A strict-correlation bound on the ground state of three electrons hopping on 10 sites of a simple cubic lattice

A finite lattice model has three spin-polarized electrons, at most one per site. The sites are A (0,0,0), B (0,1,0), C (1,1,0), D (2,1,0), E (1,2,0), F (1,3,0), G (1,1,1), H (2,1,1), J (1,2,1), K (1,3,1). The Coulomb pair energy 60/r is rounded to w = 60, 42, 35, 30, 27, 24, 19, 18 at squared distances r² = 1, 2, 3, 4, 5, 6, 10, 11. An attraction −w to C (−90 on the site itself) gives the rounded site energies v = A −42, B −60, C −90, D −60, E −60, F −30, G −60, H −42, J −42, K −27. With n_i counting the particles on site i, the Hamiltonian is Ĥ = T + Σ v_i n_i + W, where W is the total repulsion and T hops with amplitude −t = −20 along the bonds AB, BC, CD, CE, CG, DH, EF, EJ, FK, GH, GJ, JK. E₀ is its lowest eigenvalue.

Bounds are rounded outwards (lower ones down, upper ones up). Gaps come from the printed numbers.

The pair energies are
   B  C  D  E  F  G  H  J  K
A 60 42 27 27 19 35 24 24 18
B    60 30 42 27 42 27 35 24
C       60 60 30 60 42 42 27
D          42 27 42 60 35 24
E             60 42 35 60 42
F                27 24 42 60
G                   60 60 30
H                      42 27
J                         60

Upper bounds. Without hopping, the best configuration (list of occupied sites) is ACK, with repulsion 42 + 18 + 27 = 87 and site energy −159, so E₀ ≤ −72. A trial vector from diagonalizing 120 states gives E₀ ≤ −166.62, with ⟨n⟩ = A 0.35, B 0.50, C 0.38, D 0.36, E 0.25, F 0.27, G 0.17, H 0.25, J 0.20, K 0.25 (rounding makes them total 2.98). Gaps are relative to the 94.62 that hopping gains.

Lower bounds. For any potential u, Ĥ = (T + Σ (v_i + u_i) n_i) + (W − Σ u_i n_i). The first part describes free fermions, and is at least the sum of its lowest filled levels, which are rounded down here. The second is classical, and is at least its minimum over the 120 configurations.
1. Take u = 0. The filled levels sum to −122.59 − 82.32 − 77.11 = −282.02. The classical minimum is 67, at AFH. So E₀ ≥ −215.02 (gap 51%).
2. Take u = −v, which leaves bare hopping. The filled levels sum to −54.15 − 33.89 − 23.67 = −111.71. The classical minimum is 87 − 159 = −72, at ACK. So E₀ ≥ −183.71 (gap 18%).
3. Take the mean field of the trial occupations, Σ_{j≠i} w_ij ⟨n_j⟩, rounded and shifted: u = (1, 11, 37, 12, 35, 2, 35, 12, 29, 0). The filled levels sum to −93.27 − 66.31 − 62.91 = −222.49. The classical minimum is 104 − 71 = 33, at AEG. So E₀ ≥ −189.49 (gap 24%).
4. Maximize over u, which is Kohn–Sham theory with the strictly correlated functional, and round: u = (10, 31, 53, 24, 35, 5, 36, 15, 22, 0). The filled levels sum to −83.32 − 61.43 − 53.21 = −197.96. The classical minimum is 91 − 68 = 23, at ACF (tied with ACJ, AEG, BDG, BDJ, BDK, BEH, CFG and CFH). So E₀ ≥ −174.96 (gap 8.8%).

Before u is rounded, mixtures of the free ground states and of the classical minima share one density, A 0.32, B 0.44, C 0.40, D 0.34, E 0.25, F 0.24, G 0.20, H 0.29, J 0.23, K 0.26 (uncertified; rounding makes them total 2.97). The determinant of the filled levels is itself a trial state, with energy at most −165.0. The gap of 8.34 has two sources: the trial vector lies 1.18 above step 4's sum of levels and 7.16 above its classical minimum. Eight of the vector's likeliest configurations are
configuration | repulsion W | Σu | W − Σu above its minimum | probability
BDE | 30 + 42 + 42 = 114 | 90 | 1 | 0.047
BDK | 30 + 24 + 24 = 78 | 55 | 0 | 0.044
BDF | 30 + 27 + 27 = 84 | 60 | 1 | 0.043
BDJ | 30 + 35 + 35 = 100 | 77 | 0 | 0.042
BEH | 42 + 27 + 35 = 104 | 81 | 0 | 0.034
ACF | 42 + 19 + 30 = 91 | 68 | 0 | 0.033
ACK | 42 + 18 + 27 = 87 | 63 | 1 | 0.033
ADE | 27 + 27 + 42 = 96 | 69 | 4 | 0.033

Changing the hopping, with u optimized anew and each gap relative to that hopping's gain:
t | E₀ ≥, with u = 0 | E₀ ≥, best u | E₀ ≤ | gap
1 | −143.4 | −74.37 | −73.11 | 114%
3 | −145.9 | −83.39 | −79.05 | 62%
10 | −168.1 | −120.06 | −113.03 | 17%
20 | −215.1 | −174.96 | −166.62 | 8.8%
30 | −267.2 | −230.32 | −221.43 | 5.9%
100 | −652.6 | −619.80 | −610.41 | 1.7%